Freezing one spin at a time: a lower bound for a 14-site piece of the square lattice in the Hubbard model

The sites, with one orbital each, lie on a square grid:

 1   2   3   4   5
 6   7       8   9
10  11  12  13  14

The 18 nearest-neighbour bonds are 1–2–3–4–5, 6–7, 8–9, 10–11–12–13–14, 1–6, 2–7, 4–8, 5–9, 6–10, 7–11, 8–13 and 9–14. The Hamiltonian is H = −t Σ hᵢⱼ + U Σ nᵢ↑nᵢ↓, where hᵢⱼ = Σσ (c†ᵢσ cⱼσ + h.c.) hops along a bond. Here t = 1 and U = 3, so energies are in units of t.

We bound E₀, the lowest energy of this finite lattice model with 12 electrons, from below using only 14×14 matrices.

Bounds are rounded outwards (lower ones down, upper ones up), unless marked “about”. Gaps and percentages come from the printed numbers.

The one-electron levels are ±2.646, ±2.414, ±1.732, ±1 (twice), ±0.414 and 0 (twice), so 12 free electrons close a shell below a gap of 0.414. Minimizing the one-body part and the interaction separately gives about −18.41. From above, the best determinant found, which breaks spin symmetry with |n↑ − n↓| up to 0.60, gives −11.141 and a matrix-product state of bond dimension 200 gives E₀ ≤ −12.522, a correlation energy of 1.381.

Every multiplet has a state with six electrons of each spin. Write H = H↑ + H↓, where H↑ has the up spins' one-body terms and half of the interaction. The down electrons don't move in H↑ (a Falicov–Kimball model), so its minimum is found by freezing them on six sites, raising those by 1.5, and filling the lowest six levels. H↓ has the same minimum. There are 3,003 patterns, in 787 symmetry classes, and all were bounded in interval arithmetic in 0.04 s. These are the lowest eight and the highest two. A bond is cut if just one of its ends holds a frozen electron.

frozen on | equivalent patterns | bonds cut | moving electrons there | energy ≥
{1, 5, 7, 8, 10, 14} | 1 | 14 | 1.02 | −6.9445
{1, 3, 5, 7, 8, 10} | 4 | 14 | 1.05 | −6.9109
{1, 5, 7, 8, 10, 12} | 4 | 14 | 1.06 | −6.8898
{1, 3, 5, 7, 10, 14} | 4 | 13 | 1.04 | −6.8771
{1, 3, 7, 8, 10, 12} | 2 | 14 | 1.07 | −6.8727
{3, 5, 7, 8, 10, 12} | 2 | 14 | 1.08 | −6.8622
{1, 3, 5, 7, 8, 12} | 2 | 14 | 1.07 | −6.8605
{1, 3, 5, 7, 10, 12} | 4 | 13 | 1.08 | −6.8513
{2, 3, 4, 10, 11, 13} | 4 | 10 | 1.11 | −6.0277
{2, 4, 6, 9, 11, 13} | 1 | 18 | 1.48 | −6.0223

With {1, 5, 7, 8, 10, 14} frozen, the filled levels are −2.174, −1.778, −1.586, −0.801, −0.500 and −0.107, and the next is 0.844. Before rounding, the filled levels add up to the table's first energy, so E₀ ≥ 2×(−6.9445) = −13.8890. That closes 77% of the distance from −18.41 to the upper bound and leaves 99% of the correlation energy.

Nothing yet makes the frozen and the moving electrons share one density, as the two spins do at Sᶻ = 0 in any multiplet. Adding Σ wᵢ(nᵢ↑ − nᵢ↓) to H↑ and subtracting it from H↓ leaves H unchanged, and keeps the halves mirror images. A moving electron now pays wᵢ and a frozen one −wᵢ. The table gives mean densities per spin and site for the pattern above, each rounded on its own, and tuned values of w, with w₁ = 0.

equivalent sites | frozen | moving | trial state | w
1, 5, 10, 14 | 1 | 0.17 | 0.43 | 0
2, 4, 11, 13 | 0 | 0.66 | 0.44 | 0.09
3, 12 | 0 | 0.44 | 0.41 | 0.03
6, 9 | 0 | 0.73 | 0.44 | 0.05
7, 8 | 1 | 0.18 | 0.41 | −0.05

lowest patterns now | bonds cut | filled levels' sum ≥ | Σw over the pattern | energy ≥
{1, 4, 7, 9, 10, 13} | 16 | −6.4218 | 0.18 | −6.6018
{2, 3, 5, 6, 8, 11} | 14 | −6.3876 | 0.21 | −6.5976
{1, 3, 4, 9, 10, 12} | 12 | −6.3975 | 0.2 | −6.5975
{1, 4, 7, 9, 10, 12} | 15 | −6.4748 | 0.12 | −6.5948
{2, 4, 7, 9, 10, 12} | 14 | −6.3813 | 0.21 | −6.5913
{1, 3, 4, 7, 9, 10} | 13 | −6.4691 | 0.12 | −6.5891

So E₀ ≥ 2×(−6.6018) = −13.2036, and the gap shrinks by 50%, to 49% of the correlation energy. For other U and electron numbers N the same steps give:

U | N | a lowest pattern at w = 0 | bonds cut | E₀ ≥ | with tuned w | E₀ ≤ (determinant)
−4 | 12 | {2, 4, 6, 9, 11, 13} | 18 | −34.705 | −33.988 | −31.819
0.5 | 12 | {1, 5, 7, 8, 10, 14} | 14 | −17.374 | −17.203 | −17.104
2 | 12 | {1, 5, 7, 8, 10, 14} | 14 | −15.029 | −14.479 | −13.273
4 | 12 | {1, 5, 7, 8, 10, 14} | 14 | −12.966 | −12.191 | −9.520
8 | 12 | {1, 5, 7, 8, 10, 14} | 14 | −10.567 | −9.969 | −6.365
16 | 12 | {3, 4, 5, 10, 11, 12} | 6 | −9.080 | −8.593 | −5.251
3 | 6 | {1, 5, 10} | 6 | −12.702 | −12.398 | −11.594
3 | 8 | {1, 5, 10, 14} | 8 | −14.066 | −13.772 | −12.374
3 | 10 | {1, 5, 6, 8, 10} | 8 | −14.473 | −13.994 | −12.249
3 | 14 | {2, 4, 6, 7, 9, 11, 13} | 15 | −11.382 | −11.382 | −9.574
3 | 16 | {2, 3, 4, 6, 9, 11, 12, 13} | 14 | −7.889 | −7.204 | −5.141
3 | 18 | {1, 2, 3, 4, 6, 8, 11, 12, 13} | 8 | −2.473 | −1.994 | −0.249